Sums of squares for a spin-½ chain with XXZ, ZZ and Z terms

Each site n ∈ ℤ has a spin ½, with Pauli matrices Xₙ, Yₙ, Zₙ, and

H = Σₙ [−XₙXₙ₊₁Zₙ₊₂ − 0.5 ZₙZₙ₊₁ − 2 Zₙ].

Bound the ground-state energy per site, e, by writing H as a constant plus squares.

Bounds are rounded outwards (lower ones down, upper ones up). Gaps come from the printed numbers.

Term by term, e ≥ −3.5. Anticommuting terms do better, with a term shared among its translates where that helps: (−0.5X₁X₂Z₃ − 0.5X₂X₃Z₄ − 2Z₂)² = 4.5, which leaves −0.5Z₁Z₂, so e ≥ −√4.5 − 0.5 ≥ −2.622.

A square A†A has a nonnegative mean, and a Pauli string's lies in [−1, 1]. Write ≃ for equality once summed over translates.
A = 5 − 5Z₂ − X₁X₂Z₃ − X₂X₃Z₄ has A†A = 52 − 50Z₂ − 10X₁X₂Z₃ − 10X₂X₃Z₄ ≃ 52 − 50Z₁ − 20X₁X₂Z₃.
B = 5 − 5Z₂Z₃ − X₁X₂Z₃ − X₃X₄Z₅ has B†B = 52 − 50Z₂Z₃ − 10X₁X₂Z₃ − 10X₃X₄Z₅ ≃ 52 − 50Z₁Z₂ − 20X₁X₂Z₃.
The summand of H is then ≃ 0.04 A†A + 0.01 B†B − 2.6, so e ≥ −2.6.

Matrix-product states of bond dimension χ give e ≤ −2.5940 (χ = 2), −2.595476 (χ = 4) and −2.595477 (χ = 8 to 32). From its unrounded means, the best has ⟨A†A⟩ = 0.0905 and ⟨B†B⟩ = 0.090. With their weights these contribute 0.00362 + 0.00090 = 0.00452, which up to rounding is its excess over −2.6. The best product state found has −2.500000, which puts the correlation energy at about 0.095477. Gaps to −2.595477 below are fractions of that.

A semidefinite program finds the best squares built from all strings, of limited length, in a window of sites, with leftover terms of H bounded by their size:

most factors | most sites spanned | window | strings | e ≥ | gap | time
1 | 1 | 4 | 13 | −3.5 | 947% | 0.02 s
1 | 1 | 12 | 37 | −3.5 | 947% | 0.03 s
2 | 2 | 4 | 40 | −2.5986 | 3.3% | 0.03 s
2 | 2 | 10 | 112 | −2.59631 | 0.87% | 0.1 s
2 | 3 | 6 | 100 | −2.59572 | 0.25% | 0.1 s
3 | 3 | 4 | 112 | −2.5986 | 3.3% | 0.08 s
3 | 3 | 6 | 208 | −2.595489 | 0.013% | 0.7 s
2 | 3 | 10 | 184 | −2.59565 | 0.18% | 0.5 s
3 | 3 | 8 | 304 | −2.595479 | 0.0021% | 4 s

So −2.595479 ≤ e ≤ −2.595477. The lower bound comes from the row (3, 3, 8), by a separate certificate that is not printed.

uncertified mean | best row's optimum | trial state
XₙXₙ₊₁Zₙ₊₂ | 0.183 | 0.183
ZₙZₙ₊₁ | 0.965 | 0.965
Zₙ | 0.965 | 0.965